Ground state of 15 particles with the inverse-cube repulsion 1/r³ on a ring torus

15 identical classical particles lie on the torus (ρ − 1.25)² + z² = 1 (ρ is the distance from the z axis). Each of the 105 pairs adds v = 1/r³, with r the straight-line distance. Enclose the lowest energy E₀ over all configurations.

Bounds are rounded outwards (lower ones down, upper ones up). Gaps come from the printed bounds, and shares of the gap are rounded so that they add up.

The tangent in r² at r = 3.29 gives v ≥ 0.070202 − 0.0038915r² (rounded outwards). All points lie in a ball of squared radius 5.0625, so Σ_pairs r² ≤ 1139.0625, and E₀ ≥ 2.93. A regular 15-gon at ρ = 2.25 has the distances 0.936, 1.83, 2.645, 3.344, 3.897, 4.28, 4.475. Unrounded, they give v = 1.22, 0.163, 0.0540, 0.0267, 0.0169, 0.0128, 0.0112, so E₀ ≤ 22.6.

The best of 600 numerical descents (point group C2v), with its particles grouped by place on the meridian, and with distances and energies from the unrounded positions:
particles | ρ | z | azimuths φ (°) | nearest r | Σv within
2 | 1.344 | 0.996 | 188 330 | 1.59 | 0.06102
3 | 1.74 to 1.84 | 0.81 to 0.87 | 41 117 259 | 1.62 | 0.15499
5 | 2.25 | 0 | 0 79 158 216 302 | 1.59 to 1.62 | 0.37458
3 | 1.74 to 1.84 | −0.87 to −0.81 | 41 117 259 | 1.62 | 0.15499
2 | 1.344 | −0.996 | 188 330 | 1.59 | 0.06102
Pairs between rows add 0.69074 (1 with 2), 1.13059 (1 with 3), 0.27061 (1 with 4), 0.31285 (1 with 5), 1.44655 (2 with 3), 0.78773 (2 with 4), 0.27061 (2 with 5), 1.44655 (3 with 4), 1.13059 (3 with 5), 0.69074 (4 with 5). The total, verified and rounded up, gives E₀ ≤ 8.985.

Let K(x, x′) = Σ_m K_m(s, s′) cos m(φ − φ′), s being the place on the meridian. If each K_m is a positive semidefinite form in a few functions of s, then Σ_ij K, with i = j included, is a sum of squares. Subtracting it and sharing the one-body terms among the pairs gives E₀ ≥ 105 min [v − 2K(x, x′) + W(x) + W(x′)] with W = −K(x, x)/14. With functions adapted to the trial configuration above, a semidefinite program picks K at sampled positions, and the minimum is then bounded rigorously on small cells that cover all positions. Its dual, the relaxed optimum, is a pair distribution that no configuration need have. The table gives its (uncertified) particle count and mean z in zones cut midway between the rows above. Gaps are relative to 15a|v′(a)| = 10.6, with a = 1.62 the median nearest distance.
functions for m = 0, 1, … | relaxed optimum | lower bound | gap | seconds
4 2 1 | 0.03 at 0.85, 0.07 at 0.65, 14.83 at ≈0, 0.05 at −0.67, 0.02 at −0.8 | 5.24 | 35% | 7.3
6 3 2 1 | 0.94 at 0.98, 2.36 at 0.79, 7.75 at 0.04, 3.17 at −0.74, 0.78 at −0.98 | 7.35 | 15% | 7.3
7 5 4 3 2 1 | 2.04 at 0.98, 3.15 at 0.73, 4.75 at ≈0, 2.56 at −0.74, 2.5 at −0.98 | 8.729 | 2.4% | 8.2
10 7 6 5 4 4 3 2 1 | 3.19 at 0.99, 1.99 at 0.62, 4.53 at 0.01, 2.09 at −0.61, 3.2 at −0.99 | 8.903 | 0.77% | 8.7
13 11 9 8 7 6 5 5 4 3 2 1 1 | 2.94 at 0.99, 1.61 at 0.72, 5.91 at ≈0, 1.69 at −0.74, 2.85 at −0.99 | 8.929 | 0.53% | 14

A harmonic costs nothing on a thin ring where its own sum vanishes. On the trial's largest row, the unrounded angles give Σ_ij cos m(φ − φ′) = 0.01, 0.48, 1.31, 0.21, 18.56, 0.08, 3.68, 8.76, 1.33, 6.12, 0.001, 4.5 for m = 1 to 12. Of the best kernel's gap of 0.056 (with shares from unrounded values), 39% is the trial's Σ_ij K, led by m = 2 (14%), m = 0 (11%) and m = 1 (7%). Passing from sampled positions to whole cells loses 13%, and the rest is pairs above the minimum.

In all, 8.929 ≤ E₀ ≤ 8.985, a gap of 0.53% against the tangent's 57%.